Whole electrons as constraints: BH₃⁻ as the B–H1 bond stretches, (7e, 7o)

The model geometry is C3v, with these bond lengths in Å: each B–H 1.23. Angle: H1–B–H2 119°. From there B–H1 is set to r = 1.23, 2.5, 3.1 and 3.9 Å, the pieces moving rigidly. At each point H is the Coulomb Hamiltonian of 7 electrons in the 7 active orbitals of a ²A′ CASSCF/def2-SVP solution, with 1 inner orbital (1 a′) kept full. This finite model is defined by its integrals in double precision, and its lower bounds say nothing about the continuum.

The active orbitals are rotated to diagonalize their Löwdin population on one side of the bond, A (B, H2 and H3), assigned to A if that exceeds ½, and made natural within each side. At 3.9 Å, A has orbitals 1, 2, 3, 4, 5 and 6 of these (Cs labels):
1 (a′): σ(B–H2, B–H3); H2/H3 1s 53%, B 2s 41%
2 (a″): σ(B–H2, B–H3); H2/H3 1s 54%, B 2p 46%
3 (a′): on B; B 2p 81%, B 2s 14%
4 (a′): B 2p
5 (a′): σ*(B–H2, B–H3); H2/H3 1s 45%, B 2s 34%
6 (a″): σ*(B–H2, B–H3); B 2p 51%, H2/H3 1s 46%
7 (a′): H1 1s

E(r) is H's lowest doublet eigenvalue, in millihartree (mEh) from −26.369 hartree, and the stretching energy is E(3.9 Å) − E(1.23 Å). Do the density-matrix lower bounds share out fractions of an electron, and what does it buy to forbid that?

Energy bounds are rounded outwards (lower ones down, upper ones up). The gaps and percentages that follow come from the printed numbers.

⟨H⟩ is linear in the one- and two-electron density matrices (the moments), so its minimum under conditions that every state obeys is a lower bound, here certified in interval arithmetic. The minimizing moments are called the optimum. With annihilators a, occupations n = a†a and their total N, ⟨B†B⟩ ≥ 0 for any linear combination B of monomials aa (D), a†a† (Q) or a†a (G). For aaa (T1) or a†aa (T2), the three-electron terms cancel in ⟨B†B + BB†⟩ ≥ 0. With S_z = S = 1/2, the sum rules are ⟨X(N↑ − 4)⟩ = ⟨X(N↓ − 3)⟩ = ⟨XS₊⟩ = 0 for X = 1 or a†a.

A count K, meaning a sum of occupations with integer coefficients, has integer eigenvalues, so ⟨(K − j)(K − j − 1)⟩ ≥ 0 for every whole j. This cut is linear in the moments. It says that if ⟨K⟩ has the fractional part f, then K's variance is at least f(1 − f), where G only asks for 0.

Full CI gives a numerically exact trial state Ψ, and a stretching energy of 135.193 mEh. Each lower bound below is followed by its gap to the trial energy, as a share of that. N_A counts the active electrons on A, and is listed by its mean and variance (rounded and uncertified).
r | E ≤ | N_A in Ψ | E ≥ by DQG | its N_A | E ≥ by DQG+T1+T2 | its N_A
1.23 Å | −0.437 | 5.983, 0.409 | −5.76 (3.9%) | 5.984, 0.405 | −0.481 (0.033%) | 5.983, 0.409
2.5 Å | 94.270 | 5.745, 0.242 | 86.79 (5.5%) | 5.747, 0.239 | 94.172 (0.072%) | 5.745, 0.242
3.1 Å | 119.464 | 5.756, 0.198 | 111.24 (6.1%) | 5.757, 0.197 | 119.339 (0.092%) | 5.756, 0.198
3.9 Å | 134.756 | 5.932, 0.066 | 125.94 (6.5%) | 5.924, 0.072 | 134.616 (0.10%) | 5.932, 0.066
At 3.9 Å neither optimum clearly breaks the cut for N_A, but other counts can still be too sharp.

At 3.9 Å, Ψ has the leading weights |2211001⟩ 0.905, |2210002⟩ 0.065, |1111111⟩ 0.0060, |2220001⟩ 0.0038 (digits are occupations), and the mean occupations 1.98, 1.98, 1.00, 0.93, 0.02, 0.02, 1.07. The DQG optimum has 1.97, 1.97, 1.01, 0.92, 0.03, 0.02, 1.08. A search over coefficients 0 and ±1 now adds, at first one at a time, cuts that are violated by over 0.001 (n with no arrow counts both spins). Each line describes the optimum under the cuts above it, only the first few are shown, and a sum marked ≈ was taken before rounding. From DQG, each line's cut is the best of up to six tried.

From DQG, where E ≥ 125.94:
K = n₂↓ + n₅↓ + n₆↓ has the mean 1.0101 and the variance 0.0067, below 0.0101×0.9899 = 0.0100 (in Ψ, 1.0070 and 0.0097). Imposing ⟨(K − 1)(K − 2)⟩ ≥ 0 gives E ≥ 125.98, with 0.5% of the gap closed.
K = n₁↓ + n₄↓ + n₅↓ has the mean 1.2266 and the variance 0.1733, below 0.2266×0.7734 = 0.1753 (in Ψ, 1.2136 and 0.1752). Imposing ⟨(K − 1)(K − 2)⟩ ≥ 0 gains next to nothing.

At 2.5 Å, the orbitals are 1 [σ(B–H2, B–H3), a′], 2 [σ(B–H2, B–H3), a″], 3 [B 2p, a′], 4 [on B, a′], 5 [σ*(B–H2, B–H3), a′], 6 [σ*(B–H2, B–H3), a″] and 7 [H1 1s, a′], with the first 6 on A. Ψ has the leading weights |2211001⟩ 0.646, |2210002⟩ 0.264, |2220001⟩ 0.027, |2212000⟩ 0.021, and the mean occupations 1.98, 1.98, 1.02, 0.73, 0.02, 0.02, 1.26. The DQG optimum has 1.97, 1.97, 1.02, 0.73, 0.03, 0.02, 1.25.

From DQG, where E ≥ 86.79:
K = n₁↑ + n₂↑ + n₆↑ has the mean 1.9861 and the variance 0.0113, below 0.9861×0.0139 = 0.0137 (in Ψ, 1.9894 and 0.0121). Imposing ⟨(K − 1)(K − 2)⟩ ≥ 0 gives E ≥ 86.82, with 0.4% of the gap closed.
K = n₂↓ + n₅↓ + n₆↓ has the mean 1.0091 and the variance 0.0079, below 0.0091×0.9909 = 0.0090 (in Ψ, 1.0073 and 0.0098). Imposing ⟨(K − 1)(K − 2)⟩ ≥ 0 gains next to nothing.

The lower bounds after up to 9 such cuts each, with the share of each gap that the cut for N_A alone closes, and that all of them close (– if the search found none violated by over 0.001 at the start, or there was no gap):
r | DQG and cuts | N_A alone | all cuts | DQG+T1+T2 and cuts | N_A alone | all cuts
1.23 Å | −5.76 (3.9%) | – | – | −0.481 (0.033%) | – | –
2.5 Å | 86.82 (5.5%) | – | 0.4% | 94.172 (0.072%) | – | –
3.1 Å | 111.28 (6.1%) | – | 0.5% | 119.339 (0.092%) | – | –
3.9 Å | 125.99 (6.5%) | – | 0.6% | 134.616 (0.10%) | – | –

At 3.9 Å, DQG with cuts (10 s, the whole search included) is still looser than DQG+T1+T2 without (7.6 s). In this orbital space the stretching energy is at least 125.94 − (−0.437) = 126.377 mEh by DQG, and at least 134.616 − (−0.437) = 135.053 by DQG+T1+T2.